Rydberg blockade on a king's graph with vacancies (50 atoms), at detuning Δ = −1

50 atoms sit on a square grid of spacing 1 (dots are empty):
  1  2  3  4  5  6  .  7
  8  .  9 10 11 12  . 13
  .  . 14  . 15  . 16 17
 18 19 20 21 22 23 24 25
  . 26 27 28  . 29 30 31
 32 33 34  . 35 36 37 38
 39  . 40 41 42  . 43 44
 45 46  . 47 48 49  . 50
A radius of 1.6 blockades 121 pairs. No such pair may be doubly excited. In units of half the Rabi frequency, H = −Σ σˣᵢ − Δk on the allowed configurations, where k counts excited atoms and Δ = −1. Bound the lowest energy E₀.

Bounds, including those on Hψ/ψ, ⟨k⟩ and the cliques' levels, are rounded outwards (lower ones down, upper ones up). Widths come from the printed bounds.

Keeping the blockade only inside the cliques {1,2,8}, {3,4,9,10}, {5,6,11,12}, {7,13}, {14,20,21}, {15,22,23}, {16,17,24,25}, {18,19,26}, {27,28,34}, {29,35,36}, {30,31,37,38}, {32,33}, {39,45,46}, {40,41,47}, {42,48,49}, {43,44,50} enlarges the space, which can only lower the energy. Each clique is then a superatom whose drive grows as √size, with lowest level −(−1 + √(1 + 4×4))/2 > −1.562, −(−1 + √(1 + 4×3))/2 > −1.303 and −(−1 + √(1 + 4×2))/2 = −1, so E₀ ≥ −4×1.562 − 10×1.303 − 2×1 = −21.278. Keeping it inside the larger parts {1…25} and {26…50}, with 23,106 and 15,257 states, certified diagonalization gives E₀ ≥ −9.574 − 9.216 = −18.79.

Off-diagonal elements are ≤ 0, so E₀ ≥ min Hψ/ψ for any ψ > 0 (Barta). The N(k) configurations with k excitations leave at most F(k) atoms free to be excited. Take ψ = 0.44ᵏ. Then Hψ/ψ (last column) is lowest for an excited set that leaves the most free:
k | N | F | −k/0.44 + k − 0.44F ≥
0 | 1 | 50 | −22
1 | 50 | 48 | −22.4
2 | 1104 | 45 | −22.35
3 | 14,244 | 42 | −22.3
4 | 119,804 | 40 | −22.7
5 | 694,162 | 37 | −22.65
6 | 2,856,034 | 34 | −22.6
7 | 8,480,628 | 31 | −22.55
8 | 18,301,123 | 28 | −22.51
9 | 28,701,553 | 25 | −22.46
10 | 32,514,713 | 22 | −22.41
11 | 26,283,475 | 19 | −22.36
12 | 14,860,613 | 16 | −22.32
13 | 5,692,344 | 12 | −21.83
14 | 1,399,144 | 8 | −21.34
15 | 198,365 | 4 | −20.86
16 | 12,316 | 0 | −20.37
So this ψ gives E₀ ≥ −22.70. From above, ψ = 0.4ᵏ weights the rows by N×0.16ᵏ, mostly k = 1 (2.4%), k = 2 (8.6%), k = 3 (17.8%), k = 4 (23.9%), k = 5 (22.2%), k = 6 (14.6%), k = 7 (6.9%) and k = 8 (2.4%). The unrounded weights give ⟨k⟩ ≥ 4.420, so E₀ ≤ −(−1 + 2/0.4)⟨k⟩ ≤ −17.68.

Now let ψ be any function of k. Barta gives E₀ ≥ −22.55 if every ratio r(k) = ψ(k+1)/ψ(k) has F(k)r(k) ≤ 22.55 + k − k/r(k−1). Rounding each down:
  r(0) = 22.55/50 → 0.451
  r(1) = (22.55 + 1 − 1/0.451)/48 → 0.4444
  r(2) = (22.55 + 2 − 2/0.4444)/45 → 0.4455
  r(3) = (22.55 + 3 − 3/0.4455)/42 → 0.4479
  then 0.4404, 0.4377, 0.4365, 0.4359, 0.4356, 0.4355, 0.4358, 0.4373, 0.4443, 0.5242, 1.2303, 6.3394
and finally 22.55 + 16 − 16/6.3394 ≈ 36 ≥ 0. This is a tridiagonal eigenproblem with squared off-diagonals (k+1)F(k) = 50, 96, 135, 168, 200, 222, 238, 248, 252, 250, 242, 228, 208, 168, 120, 64. Rayleigh's upper bound replaces F(k) by its mean (k+1)N(k+1)/N(k), giving 50, 88.3, 116, 135, 145, 148, 145, 138, 127, 113, 97.8, 81.4, 64.7, 48.2, 31.9, 15.9.

Barta's and Rayleigh's bounds, each optimized separately, with parameters counted after symmetry and widths relative to the 17.72 that driving provably gains:
  ψ(k), from the two tridiagonal eigenvalues (16 parameters): [−22.55, −17.72], 27%
The larger parts do better from below, and narrow that to [−18.79, −17.72], 6.0%.

Elsewhere ψ(k) gives [−10.99, −9.81] at Δ = −4, [−30.00, −22.66] at Δ = 0, [−51.13, −40.05] at Δ = 2 and [−323.17, −320.79] at Δ = 20. For large Δ the ends approach −16Δ − 64/Δ and −16Δ − 15.9/Δ.